Three protons and four neutrons in the 0d5/2 shell with a Gaussian force: bounds on the lowest I = 1/2, T = 1/2 level

Three protons and four neutrons occupy one j = 5/2 orbit, a finite basis of 12 states, as in the simplest model of ²³Na on a ¹⁶O core. In MeV,
H = −2 n₀ − 1.1 n₁ − 0.5 n₂ − 0.68 n₃ − 0.24 n₄ − 1.22 n₅,
where n_J counts the pairs of angular momentum J = 0, …, 5 (isospin 1 for even J, 0 for odd). The pair energies come, scaled and rounded, from an attraction ∝ exp(−r²/μ²) that acts only in even partial waves, with μ = 0.5 in units of the oscillator length. Bound E, the lowest of the two levels with total spin I = 1/2 and isospin T = 1/2.

Bounds are rounded outwards (lower ones down, upper ones up). Gaps and percentages come from the printed numbers.

⟨H⟩ depends only on the mean n_J ≥ 0, so minimizing it under any conditions that every state obeys bounds E from below. There are 7·6/2 = 21 pairs, so E ≥ 21·(−2) = −42. Written as a sum over pairs, T² fixes Y = n₀ + n₂ + n₄ at T(T + 1)/2 + 3·7·5/8 = 27/2. Likewise I² fixes X = 2 n₁ + 6 n₂ + 12 n₃ + 20 n₄ + 30 n₅ at I(I + 1) + 7·5·j(j + 1) = 3/4 + 1225/4 = 307. These sum rules give −28.94, at n₀ = 47/5, n₄ = 41/10 and n₅ = 15/2.

The square of the rank-k multipole operator (k = 2, …, 5) can't be negative. Recoupled into pairs, it is G_k = 7 + 2 Σ R_k(J) n_J ≥ 0, with R_k(J) = −6(−1)^J{5/2 5/2 J; 5/2 5/2 k} (a 6j symbol). The isovector one (k ≥ 1) is G′_k = 21 + 2 (Σ_(J even) − 3 Σ_(J odd)) R_k(J) n_J ≥ 0. The five holes form pairs too. In a channel of w = 2J + 1 (singlet) or 3(2J + 1) (triplet) states, reordering the operators counts h_J = n_J + w(1 − 2·7/12) ≥ 0 of them, so n₀ ≥ 1/2, n₁ ≥ 1/2, n₂ ≥ 5/2, n₃ ≥ 7/6, n₄ ≥ 9/2 and n₅ ≥ 11/6. The SO(5) quasi-spin Casimir gives n₀ = [(7 − v)(11 − v)/4 + t(t + 1) − 3/4]/6 at seniority v and reduced isospin t. State counting allows (v, t) = (3, 1/2) and (5, 1/2), with n₀ = 4/3 and 1/2, so n₀ ≤ 4/3.

Of these 16 inequalities the minimum violates nine. Each step imposes the violated one that raises the bound most. Only the closest runners-up are named, and bounds come from the unrounded minima.
1. Imposing n₀ ≤ 4/3 gives E ≥ −17.74, at n₀ = 4/3, n₂ = 242/21, n₄ = 9/14 and n₅ = 15/2. In its place, G₅ (which was −12) would give −21.50, G′₁ (which was −29) would give −23.13 and G₃ (which was −14) would give −23.60.
2. G′₁ = 21 − (70 n₀ − 186 n₁ + 46 n₂ − 66 n₃ − 10 n₄ + 150 n₅)/35 is −28.8 there. Imposing G′₁ ≥ 0 gives E ≥ −16.30, at n₀ = 4/3, n₁ ≈ 2.248, n₂ ≈ 7.028, n₄ ≈ 5.138 and n₅ ≈ 5.252. In its place, n₄ ≥ 9/2 would give −16.50, n₃ ≥ 7/6 would give −16.72 and G₅ (which was −3.9) would give −16.83.
3. Imposing n₃ ≥ 7/6 gives E ≥ −15.76, at n₀ = 4/3, n₁ ≈ 1.50, n₂ ≈ 7.03, n₃ = 7/6, n₄ ≈ 5.14 and n₅ ≈ 4.84. In its place, G′₂ (which was −0.18) would give −16.28.
Now all 16 hold. The linear program's multipliers give a certificate, in which no term after the first is negative in this sector. Using Σ n_J = 21,
H = −2757/175 + (243/175) (4/3 − n₀) + (1/20) G′₁ + (81/175) h₃ + (22/25) (Y − 27/2) + (9/700) (X − 307) ≥ −2757/175.
Leaving out one group at a time, the linear program falls to −18.12 without seniority, to −16.28 without the hole pairs and to −15.96 without the G′_k, and can spare the even-rank G_k or the odd-rank G_k.

Trial states in this sector bound E from above. One of greatest G₂, with n_J ≈ 1.18, 1.59, 5.54, 2.36, 6.79, 3.55, gives E ≤ −14.44. The best I = 1/2, T = 1/2 vector in 36 determinants (30 ms), with n_J ≈ 1.28, 1.28, 5.62, 2.65, 6.59, 3.57, gives E ≤ −14.52. The best vector's excess of 1.24 MeV over −15.76 comes from the certificate's terms (multiplier times value in the unrounded state), led by (81/175)·1.48 for h₃ (55%), (1/20)·9.45 for G′₁ (38%) and (243/175)·0.0495 for (4/3 − n₀) (6%). The other 1% is rounding.

For O of the form a†a†a† (T1) or a†a†a (T2), the three-body terms of O†O + OO† ≥ 0 cancel, which leaves 25 matrix conditions on the n_J, of size ≤ 6. Step 3 violates nine, above all T2 at rank 7/2 and isospin 1/2. That one implies −22 n₀ + 163 n₁ − 49 n₂ + 195 n₃ + 21 n₄ − 69 n₅ ≥ 0, where step 3 has −128, and this cut alone gives −15.54. With all 25, a minimum (uncertified) has n_J ≈ 1.33, 1.75, 6.26, 1.37, 5.90, 4.38.
conditions | E ≥ | gap | time
sum rules | −28.94 | 819% | <1 ms
linear program | −15.76 | 70% | 1 ms
+ T1 | −15.66 | 65% | 10 ms
+ T2 | −15.42 | 51% | 30 ms
Gaps to the upper bound are shares of the 1.76 MeV spread of the pair energies. So −15.42 ≤ E ≤ −14.52 MeV, with the lower bound from the T2 row, whose own certificate isn't printed.

Adding ⟨H⟩ ≤ −14.52 and extremizing each n_J encloses its mean in the true lowest state.
J | linear program | + T1, T2
0 | 0.61 to 1.34 | 0.83 to 1.34
1 | 0.50 to 3.09 | 0.76 to 2.38
2 | 3.77 to 8.05 | 4.35 to 6.88
3 | 1.16 to 3.31 | 1.27 to 3.12
4 | 4.83 to 8.39 | 5.71 to 7.82
5 | 3.06 to 4.84 | 3.20 to 4.41